12 bosons with Coulomb and linear forces in 3D

In the 3D continuum (ħ = 1), 12 bosons have H = Σ pᵢ²/2 + Σ (−1/rᵢⱼ + 2rᵢⱼ), with 66 pairs. Bound the lowest energy E at zero total momentum.

Final and intermediate bounds are rounded outwards (lower ones down, upper ones up), with their coefficients rounded in the safe direction. Gaps come from the printed numbers.

1. Hall and Post's identity. At zero total momentum Σ pᵢ² = Σ (pᵢ − pⱼ)²/12, so H is 1/6 of a sum over pairs of h = −∇² − 6/r + 12r.

2. A Coulomb envelope. Positive powers of r are convex in 1/r, so they lie above their tangents, and −∇² − g/r ≥ −g²/(2ℓ + 2)² at angular momentum ℓ.
Touching at r = 0.3, h ≥ −∇² + 7.2 − 7.08/r ≥ 7.2 − 7.08²/4 ≥ −5.34.
So E ≥ 11(−5.34) ≥ −58.8.

3. Local energies. If φu > 0 and Q = r(h − ε)(φu)/φ ≥ 0, then h ≥ ε at that angular momentum, by Barta's inequality. The polynomial u is the series solution of Q = 0, cut off and rounded down.
ε = −4.3, φ = exp(−4.5r): Q = −ru″ − (2 − 9r)u′ + (3 − 15.95r + 12r²)u.
Then u = 1 + 1.5r gives Q ≥ 2.05r − 12.0r² + 18r³ ≥ 0, as 12.0² ≤ 4·2.05·18.
ε = −3.97, φ = exp(−5.3r): Q = −ru″ − (2 − 10.6r)u′ + (4.6 − 24.12r + 12r²)u.
Then u = 1 + 2.3r + 1.8r² gives Q ≥ 0.04r + 2.96r² − 15.9r³ + 21.6r⁴ ≥ 0, as 15.9² ≤ 4·2.96·21.6.
ε = −3.83, φ = exp(−6r): Q = −ru″ − (2 − 12r)u′ + (6 − 32.17r + 12r²)u.
Then u = 1 + 3r + 3.638r² + 2.052r³ gives Q ≥ 0.002r + 0.006r² + 5.1495r³ − 22.357r⁴ + 24.624r⁵ ≥ 0, as 22.357² ≤ 4·5.1495·24.624.
The first polynomial gives E ≥ 11(−4.3) = −47.3, and the last E ≥ 11(−3.83) ≥ −42.2.

4. A trial state. With all 12 in exp(−r²/2), the relative motion has the oscillator energy 33/2, half of it kinetic, and Σ⟨1/rᵢⱼ⟩ = 66·√(2/π) ≥ 52.660 and Σ⟨rᵢⱼ⟩ = 66·2√(2/π) ≤ 105.33.

5. The upper bound. Stretching that state by t gives ⟨H⟩ ≤ 33/(4t²) − 52.66/t + 210.66t. At t = 0.25, E ≤ −25.9.

Result: −42.2 ≤ E ≤ −25.9. Relative to the trial state's kinetic energy, (33/4)/0.25² = 132, the gaps are 24.9% (Coulomb envelope), 16.2% (first polynomial) and 12.3% (last polynomial). The pair's numerical solution, which guided each ε, would give −41.4 (uncertified).

Second case. 12 bosons have H = Σ pᵢ²/2 + Σ (−1/rᵢⱼ + 5rᵢⱼ), with 66 pairs.

1. Hall and Post's identity. At zero total momentum Σ pᵢ² = Σ (pᵢ − pⱼ)²/12, so H is 1/6 of a sum over pairs of h = −∇² − 6/r + 30r.

2. A Coulomb envelope.
Touching at r = 0.25, h ≥ −∇² + 15 − 7.875/r ≥ 15 − 7.875²/4 ≥ −0.51.
So E ≥ 11(−0.51) ≥ −5.7.

3. Local energies.
ε = 1.5, φ = exp(−5.3r): Q = −ru″ − (2 − 10.6r)u′ + (4.6 − 29.59r + 30r²)u.
Then u = 1 + 2.3r gives Q ≥ 5.37r − 38.1r² + 69r³ ≥ 0, as 38.1² ≤ 4·5.37·69.
ε = 2.3, φ = exp(−6.5r): Q = −ru″ − (2 − 13r)u′ + (7 − 44.55r + 30r²)u.
Then u = 1 + 3.5r + 4.24r² gives Q ≥ 0.01r + 13.99r² − 83.90r³ + 127.2r⁴ ≥ 0, as 83.90² ≤ 4·13.99·127.2.
ε = 2.56, φ = exp(−7.4r): Q = −ru″ − (2 − 14.8r)u′ + (8.8 − 57.32r + 30r²)u.
Then u = 1 + 4.4r + 7.75r² + 6.28r³ gives Q ≥ 0.02r + 0.032r² + 21.86r³ − 127.5r⁴ + 188.4r⁵ ≥ 0, as 127.5² ≤ 4·21.86·188.4.
ε = 2.68, φ = exp(−8.2r): Q = −ru″ − (2 − 16.4r)u′ + (10.4 − 69.92r + 30r²)u.
Then u = 1 + 5.2r + 11.57r² + 13.85r³ + 8.624r⁴ gives Q ≥ 0.02r + 0.04r² + 0.0056r³ + 34.132r⁴ − 187.50r⁵ + 258.72r⁶ ≥ 0, as 187.50² ≤ 4·34.132·258.72.
The first polynomial gives E ≥ 11·1.5 = 16.5, and the last E ≥ 11·2.68 ≥ 29.4.

4. A trial state. As in the last case.

5. The upper bound. Stretching that state by t gives ⟨H⟩ ≤ 33/(4t²) − 52.66/t + 526.65t. At t = 0.215, E ≤ 46.8.

Result: 29.4 ≤ E ≤ 46.8. Relative to the trial state's kinetic energy, (33/4)/0.215² ≈ 178, the gaps are 29.5% (Coulomb envelope), 17.0% (first polynomial) and 9.8% (last polynomial). The pair's numerical solution would give 30.6 (uncertified).

Third case. 12 bosons have H = Σ pᵢ²/2 + Σ (−1/rᵢⱼ + 12rᵢⱼ), with 66 pairs.

1. Hall and Post's identity. At zero total momentum Σ pᵢ² = Σ (pᵢ − pⱼ)²/12, so H is 1/6 of a sum over pairs of h = −∇² − 6/r + 72r.

2. A Coulomb envelope.
Touching at r = 0.21, h ≥ −∇² + 30.24 − 9.1752/r ≥ 30.24 − 9.1752²/4 ≥ 9.19.
So E ≥ 11·9.19 ≥ 101.0.

3. Local energies.
ε = 12, φ = exp(−6r): Q = −ru″ − (2 − 12r)u′ + (6 − 48r + 72r²)u.
Then u = 1 + 3r gives Q ≥ 6r − 72r² + 216r³ ≥ 0, as 72² ≤ 4·6·216.
ε = 14.5, φ = exp(−8.2r): Q = −ru″ − (2 − 16.4r)u′ + (10.4 − 81.74r + 72r²)u.
Then u = 1 + 5.2r + 9.6r² gives Q ≥ 0.02r + 61.6r² − 411r³ + 691r⁴ ≥ 0, as 411² ≤ 4·61.6·691.
ε = 15.1, φ = exp(−9.5r): Q = −ru″ − (2 − 19r)u′ + (13 − 105.35r + 72r²)u.
Then u = 1 + 6.5r + 17.1r² + 21.6r³ gives Q ≥ 0.05r + 0.125r² + 178.5r³ − 1045r⁴ + 1555r⁵ ≥ 0, as 1045² ≤ 4·178.5·1555.
ε = 15.44, φ = exp(−12r): Q = −ru″ − (2 − 24r)u′ + (18 − 159.44r + 72r²)u.
Then u = 1 + 9r + 36.42r² + 86.73r³ + 132.3r⁴ + 129.2r⁵ + 70.95r⁶ gives Q ≥ 0.04r + 0.8952r³ + 0.2088r⁴ + 0.348r⁵ + 419.85r⁶ − 2009.9r⁷ + 5108.4r⁸ ≥ 0, as 2009.9² ≤ 4·419.85·5108.4.
The first polynomial gives E ≥ 11·12 = 132, and the last E ≥ 11·15.44 ≥ 169.8.

4. A trial state. As in the last case.

5. The upper bound. Stretching that state by t gives ⟨H⟩ ≤ 33/(4t²) − 52.66/t + 1264.0t. At t = 0.18, E ≤ 189.6.

Result: 169.8 ≤ E ≤ 189.6. Relative to the trial state's kinetic energy, (33/4)/0.18² ≈ 255, the gaps are 34.7% (Coulomb envelope), 22.6% (first polynomial) and 7.8% (last polynomial). The pair's numerical solution would give 171.9 (uncertified).